Bazley's bounds for two electrons in a three-dimensional trap, with truncated Coulomb repulsion

Two electrons in ℝ³ have H = ½(p₁² + p₂² + r₁² + r₂²) + V in oscillator units, with V = 2/(2 + r) at distance r. E is the lowest level with relative angular momentum 1 (a triplet) and an unexcited centre of mass.

Bounds are rounded outwards (lower ones down, upper ones up). Gaps come from the printed numbers.

Write the state as f(r) times the free r exp(−r²/4). On f, H = 4 + K + V, and means ⟨…⟩ have the weight r⁴ exp(−r²/2). Here Krᵏ = k rᵏ − k(k + 3) rᵏ⁻², so Kr² = −10 + 2r² and Kr⁴ = −28r² + 4r⁴. ⟨Krᵏ⟩ = 0 and ⟨r⟩ = μ = (8/3)√(2/π) ≈ 2.127692 give ⟨r²⟩ = 5, ⟨r³⟩ = 6μ, ⟨r⁴⟩ = 35, ⟨r⁵⟩ = 48μ, ⟨r⁶⟩ = 315, ⟨r⁷⟩ = 480μ, ⟨r⁸⟩ = 3465 and ⟨r⁹⟩ = 5760μ.

K has eigenfunctions f₀ = 1, f₁ = 1 − (1/5)r² and f₂ = 1 − (2/5)r² + (1/35)r⁴, at 0, 2 and 4, and ⟨f₁²⟩ = ⟨1 − (2/5)r² + (1/25)r⁴⟩ = 1 − 2 + 7/5 = 2/5 and ⟨f₂²⟩ = ⟨1 − (4/5)r² + (38/175)r⁴ − (4/175)r⁶ + (1/1225)r⁸⟩ = 1 − 4 + 38/5 − 36/5 + 99/35 = 8/35. If P projects on the first n, Schwarz's inequality gives Bazley's V ≥ P(PV⁻¹P)⁻¹P. K plus this smaller operator is an n × n matrix with all other levels untouched, so its levels are lower bounds. V⁻¹ = (2 + r)/2 needs
⟨f₀|2 + r|f₀⟩ = ⟨2 + r⟩ = 2 + μ
⟨f₀|2 + r|f₁⟩ = ⟨2 + r − (2/5)r² − (1/5)r³⟩ = 2 + μ − 2 − (6/5)μ = −(1/5)μ
⟨f₁|2 + r|f₁⟩ = ⟨2 + r − (4/5)r² − (2/5)r³ + (2/25)r⁴ + (1/25)r⁵⟩ = 4/5 + (13/25)μ
⟨f₀|2 + r|f₂⟩ = ⟨2 + r − (4/5)r² − (2/5)r³ + (2/35)r⁴ + (1/35)r⁵⟩ = −(1/35)μ
⟨f₁|2 + r|f₂⟩ = ⟨2 + r − (6/5)r² − (3/5)r³ + (38/175)r⁴ + (19/175)r⁵ − (2/175)r⁶ − (1/175)r⁷⟩ = −(23/175)μ
⟨f₂|2 + r|f₂⟩ = ⟨2 + r − (8/5)r² − (4/5)r³ + (76/175)r⁴ + (38/175)r⁵ − (8/175)r⁶ − (4/175)r⁷ + (2/1225)r⁸ + (1/1225)r⁹⟩ = 16/35 + (433/1225)μ.
Normalized, V⁻¹ ≈ [[2.064, −0.3364, −0.06358], [−0.3364, 2.383, −0.4624], [−0.06358, −0.4624, 2.645]], which is inverted before rounding.
n = 1 gives the level 2/(2 + μ) ≈ 0.485 < 2, so E − 4 ≥ 0.484.
For n = 2, inverting and adding K gives [[0.496, 0.070], [0.070, 2.430]], with lowest eigenvalue 1.463 − √(0.967² + 0.070²) ≈ 0.493 < 4, so E − 4 ≥ 0.493.
For n = 3, inverting and adding K gives [[0.498, 0.075, 0.025], [0.075, 2.446, 0.080], [0.025, 0.080, 4.393]], with lowest eigenvalue 0.495 < 6, so E − 4 ≥ 0.494.

Rayleigh–Ritz in the same functions gives upper bounds. Here are the bounds on E − 4, with gaps relative to V's shift of this level, about 0.495.
n | lower | upper | gap
1 | 0.484 | 0.499 | 3.0%
2 | 0.4934 | 0.4953 | 0.38%
4 | 0.49481 | 0.49504 | 0.046%
8 | 0.495002 | 0.495025 | 0.0046%
16 | 0.4950220 | 0.4950242 | 0.00044%
32 | 0.49502395 | 0.49502416 | 4.2×10⁻⁵%
Inner projections and Rayleigh–Ritz on 8 powers of r, odd ones included (40 ms), give 0.495024139 ≤ E − 4 ≤ 0.495024152. Altogether 4.495024139 ≤ E ≤ 4.495024152.